Free energy of a mixed-spin Heisenberg cluster of seven sites

Quantum spins a, c, d, e, f, g of size 1/2 and b of size 1 have H = ΣJ S·S′ = a·b + a·c + a·f + b·c + b·d + b·g + d·g + e·f + f·g. With ħ and Boltzmann's constant 1, bound F = −T ln Z at T = 1.

Bounds are rounded outwards (lower ones down, upper ones up), and the gaps between them come from the printed numbers.

There are 2⁶ × 3 = 192 states. With X = S(S + 1) = 3/4 and 2, the means mₙ of Hⁿ over them are m₁ = 0, m₂ = ΣJ²XX′/3 = (4×(3/4)×2 + 5×(3/4)²)/3 = 47/16 and, with two triangles, abc and bdg, m₃ = (2/3)ΣΠ(JX) − ΣJ³XX′/6 = (2/3)(2×9/8) − (141/16)/6 = 1/32. Exact integer traces give the next ones as 5133/256, −275/256, 737515/4096, −380149/8192.

Adding angular momenta, (a·b + a·c + b·c) ≥ −7/4, f·(a + e + g) ≥ −5/4 and (b·d + b·g + d·g) ≥ −7/4, so H ≥ −19/4. Parallel spins give the ceiling 13/4.

Z/192 is the mean over the spectrum of φ(x) = exp(−x), whose derivatives alternate in sign. A Gauss, Radau or Lobatto rule replaces the spectrum by a few weighted nodes with the same first K moments. It fixes none, one or both of those two ends as nodes, and the others are the roots of an orthogonal polynomial. By Hermite's remainder it overestimates Z if it has a node at −19/4, and otherwise underestimates it.
K = 2: Radau gives (47/408) φ(−19/4) + (361/408) φ(47/76) ≈ 13.31 + 0.48, so F ≥ −7.882.
   Radau gives (169/216) φ(−47/52) + (47/216) φ(13/4) ≈ 1.932 + 0.008, so F ≤ −5.920.
K = 3: Lobatto gives 0.050732 φ(−19/4) + 0.7889 φ(−71/200) + 0.16032 φ(13/4) ≈ 5.864 + 1.125 + 0.006, so F ≥ −7.203.
   Gauss, from the roots of 752x² − 8x − 2209, gives 0.50155 φ(−1.7086) + 0.4984 φ(1.719) ≈ 2.769 + 0.089, so F ≤ −6.307.
K = 4: Radau, from the roots of 19728x² − 18728x − 46499, gives 0.023488 φ(−19/4) + 0.59776 φ(−1.1323) + 0.37875 φ(2.082) ≈ 2.715 + 1.855 + 0.047, so F ≥ −6.788.
   Radau, from the roots of 22832x² + 37768x − 32713, gives 0.3092 φ(−2.282) + 0.58702 φ(0.6279) + 0.10373 φ(13/4) ≈ 3.029 + 0.313 + 0.004, so F ≤ −6.465.
K = 5: Lobatto, from the roots of 404048x² + 333752x − 697695, gives 0.01092 φ(−19/4) + 0.40133 φ(−1.7905) + 0.4987 φ(0.9644) + 0.08907 φ(13/4) ≈ 1.262 + 2.405 + 0.190 + 0.003, so F ≥ −6.609.
   Gauss, from the roots of x³ + 0.12076x² − 6.8271x − 0.38600, gives 0.20624 φ(−2.6459) + 0.56992 φ(−0.056509) + 0.22384 φ(2.5816) ≈ 2.907 + 0.603 + 0.017, so F ≤ −6.517.
K = 6: Radau, from the roots of x³ − 0.90295x² − 5.8553x + 2.0269, gives 0.006082 φ(−19/4) + 0.29026 φ(−2.1913) + 0.5267 φ(0.3353) + 0.1770 φ(2.759) ≈ 0.703 + 2.597 + 0.377 + 0.011, so F ≥ −6.563.
   Radau, from the roots of x³ + 2.31534x² − 3.19688x − 3.53032, gives 0.12559 φ(−2.9897) + 0.4592 φ(−0.8006) + 0.3416 φ(1.475) + 0.07361 φ(13/4) ≈ 2.497 + 1.023 + 0.078 + 0.003, so F ≤ −6.538.

Twenty traces took 0.01 s. Gaps are relative to −T ln 192 − F, which is 1.29 at the last row's midpoint, and K = 11 is skipped.
K | F ≥ | F ≤ | gap
6 | −6.563 | −6.538 | 1.9%
7 | −6.5482 | −6.5431 | 0.40%
8 | −6.5455 | −6.5444 | 0.085%
9 | −6.54478 | −6.54460 | 0.014%
10 | −6.544682 | −6.544653 | 0.0022%
12 | −6.54466022 | −6.54465975 | 3.6×10⁻⁵%
For the lower bound at K = 6, the bond-by-bond floor −31/4 gives −6.627, and the floor −3.71 from a certified diagonalization gives −6.551.

The susceptibility has χT = tr M²e^(−H/T)/Z, with M = ΣSᶻ. The same rules bound that trace, on the spectrum weighted by M², and it is divided by the opposite bound on Z. The mean of M² over all states is ΣX/3 = 13/6, that of M²H is (2/9)ΣJXX′ = 47/24, and higher powers of H give 739/96, 5747/384, 29819/512, 849407/6144. With K = 12:
T | F ≥ | F ≤ | χT ≥ | χT ≤
4 | −21.394 | −21.393 | 1.723 | 1.724
2 | −11.221 | −11.220 | 1.379 | 1.380
1 | −6.545 | −6.544 | 0.943 | 0.944
1/2 | −4.684 | −4.682 | 0.595 | 0.597
1/4 | −4.11 | −4.07 | 0.42 | 0.66